Matching powers in a factorization for a well with exponential walls

(a) A particle on the line has H = −d²/dx² + V with V = 9e^(−2x) − 6e^(−x) + (1/4)e^(2x) (ħ²/2m = 1). E₀ is its lowest energy. Choose the factorization so as to cancel as much of V as possible. Does it give E₀ exactly?
(b) As in (a), with V = 9e^(−2x) − 12e^(−x) + (5/4)e^x + (1/4)e^(2x).
(c) As in (a), with V = 9e^(−2x) − 21e^(−x) + (11/4)e^x + (1/4)e^(2x).

Bounds are rounded outwards (lower ones down, upper ones up). Gaps and percentages come from the rounded numbers as printed.

(a) Put y = e^(−x) > 0, so that y′ = −y and V = 9y² − 6y + 1/(4y²).

For real W(x), integrating ‖ψ′ + Wψ‖² by parts gives H = A†A + U, with A = d/dx + W and U = V + W′ − W². As A†A ≥ 0, E₀ ≥ inf U, and a number lies under U if the difference can be written with no negative term. Take W = ay + b + k/y, and cancel the coefficients in U of
  y²: 9 − a² = 0, take a = −3
  y: −2ab − a − 6 = 6b − 3 = 0, so b = 1/2
  1/y²: 1/4 − k² = 0, take k = 1/2

With W = −3y + 1/2 + 1/(2y),
  W′ = 3y + 1/(2y) and W² = 9y² − 3y − 11/4 + 1/(2y) + 1/(4y²)
  U = 11/4
is constant. A annihilates χ = exp(−∫W), and W runs from −∞ to ∞, so χ decays at both ends. So E₀ = 11/4 exactly.

For comparison: take ψ = φ = y³ e^(−6y), so that ψ′/φ = 6y − 3. Averaging over the normalized φ², ⟨yⁿ⁺¹⟩/⟨yⁿ⟩ = (n + 6)/12, so ⟨1/y²⟩ = 36/5, ⟨y⟩ = 1/2 and ⟨y²⟩ = 7/24. Then
  kinetic = ⟨36y² − 36y + 9⟩ = 21/2 − 18 + 9 = 3/2
  potential = ⟨9y² − 6y + 1/(4y²)⟩ = 21/8 − 3 + 9/5 = 57/40
and E₀ ≤ 3/2 + 57/40 = 117/40 = 2.925. That is too high by 7.0% of the zero-point energy (2.51).

(b) Put y = e^(−x) > 0, so that y′ = −y and V = 9y² − 12y + 5/(4y) + 1/(4y²).

Take W = ay + b + k/y, and cancel the coefficients in U of
  y²: 9 − a² = 0, take a = −3
  y: −2ab − a − 12 = 6b − 9 = 0, so b = 3/2
  1/y²: 1/4 − k² = 0, take k = 1/2

With W = −3y + 3/2 + 1/(2y),
  W′ = 3y + 1/(2y) and W² = 9y² − 9y − 3/4 + 3/(2y) + 1/(4y²)
  U = 3/4 + 1/(4y)
  y(U − 3/4) = 1/4 ≥ 0
so E₀ ≥ 3/4 = 0.75, though not with equality, as U isn't constant.

It pays to cancel less. For W = −3y + 19/12 + 1/(2y),
  W′ = 3y + 1/(2y) and W² = 9y² − 19y/2 − 71/144 + 19/(12y) + 1/(4y²)
  U = y/2 + 71/144 + 1/(6y)
  y(U − 17/16) = y²/2 − 41y/72 + 1/6 = (1/2)(y − 41/72)² + 47/10368 ≥ 0
so E₀ ≥ 17/16 > 1.062.

Upper bound. The mean energy of any trial state is at least E₀. Take ψ = φ = y^(7/2) e^(−9y/2), so that ψ′/φ = 9y/2 − 7/2. Averaging over the normalized φ², ⟨yⁿ⁺¹⟩/⟨yⁿ⟩ = (n + 7)/9, so ⟨1/y²⟩ = 27/10, ⟨1/y⟩ = 3/2, ⟨y⟩ = 7/9 and ⟨y²⟩ = 56/81. Then
  kinetic = ⟨81y²/4 − 63y/2 + 49/4⟩ = 14 − 49/2 + 49/4 = 7/4
  potential = ⟨9y² − 12y + 5/(4y) + 1/(4y²)⟩ = 56/9 − 28/3 + 15/8 + 27/40 = −101/180
and E₀ ≤ 7/4 − 101/180 = 107/90 < 1.189.

So 1.062 ≤ E₀ ≤ 1.189, a gap of 4.2% of the zero-point energy (3.03). Numerically (uncertified) E₀ ≈ 1.1342. On the same scale the lower bounds 0.750 and 1.062 miss it by 13% and 2.4%, and the upper by 1.8%.

(c) Put y = e^(−x) > 0, so that y′ = −y and V = 9y² − 21y + 11/(4y) + 1/(4y²).

Take W = ay + b + k/y, and cancel the coefficients in U of
  y²: 9 − a² = 0, take a = −3
  y: −2ab − a − 21 = 6b − 18 = 0, so b = 3
  1/y²: 1/4 − k² = 0, take k = 1/2

With W = −3y + 3 + 1/(2y),
  W′ = 3y + 1/(2y) and W² = 9y² − 18y + 6 + 3/y + 1/(4y²)
  U = 1/(4y) − 6
  y(U + 6) = 1/4 ≥ 0
so E₀ ≥ −6, though not with equality, as U isn't constant.

It pays to cancel less. For W = −3y + 76/25 + 1/(2y),
  W′ = 3y + 1/(2y) and W² = 9y² − 456y/25 + 3901/625 + 76/(25y) + 1/(4y²)
  U = 6y/25 − 3901/625 + 21/(100y)
  y(U + 29/5) = 6y²/25 − 276y/625 + 21/100 = (6/25)(y − 23/25)² + 429/62500 ≥ 0
so E₀ ≥ −29/5 = −5.8.

Upper bound. Take ψ = φ = y^(21/5) e^(−18y/5), so that ψ′/φ = 18y/5 − 21/5. Averaging over the normalized φ², ⟨yⁿ⁺¹⟩/⟨yⁿ⟩ = (5n + 42)/36, so ⟨1/y²⟩ = 81/74, ⟨1/y⟩ = 36/37, ⟨y⟩ = 7/6 and ⟨y²⟩ = 329/216. Then
  kinetic = ⟨324y²/25 − 756y/25 + 441/25⟩ = 987/50 − 882/25 + 441/25 = 21/10
  potential = ⟨9y² − 21y + 11/(4y) + 1/(4y²)⟩ = 329/24 − 49/2 + 99/37 + 81/296 = −1741/222
and E₀ ≤ 21/10 − 1741/222 = −3187/555 < −5.742.

So −5.800 ≤ E₀ ≤ −5.742, a gap of 1.4% of the zero-point energy (4.08). Numerically (uncertified) E₀ ≈ −5.7564. On the same scale the lower bounds −6.000 and −5.800 miss it by 6.0% and 1.1%, and the upper by 0.35%.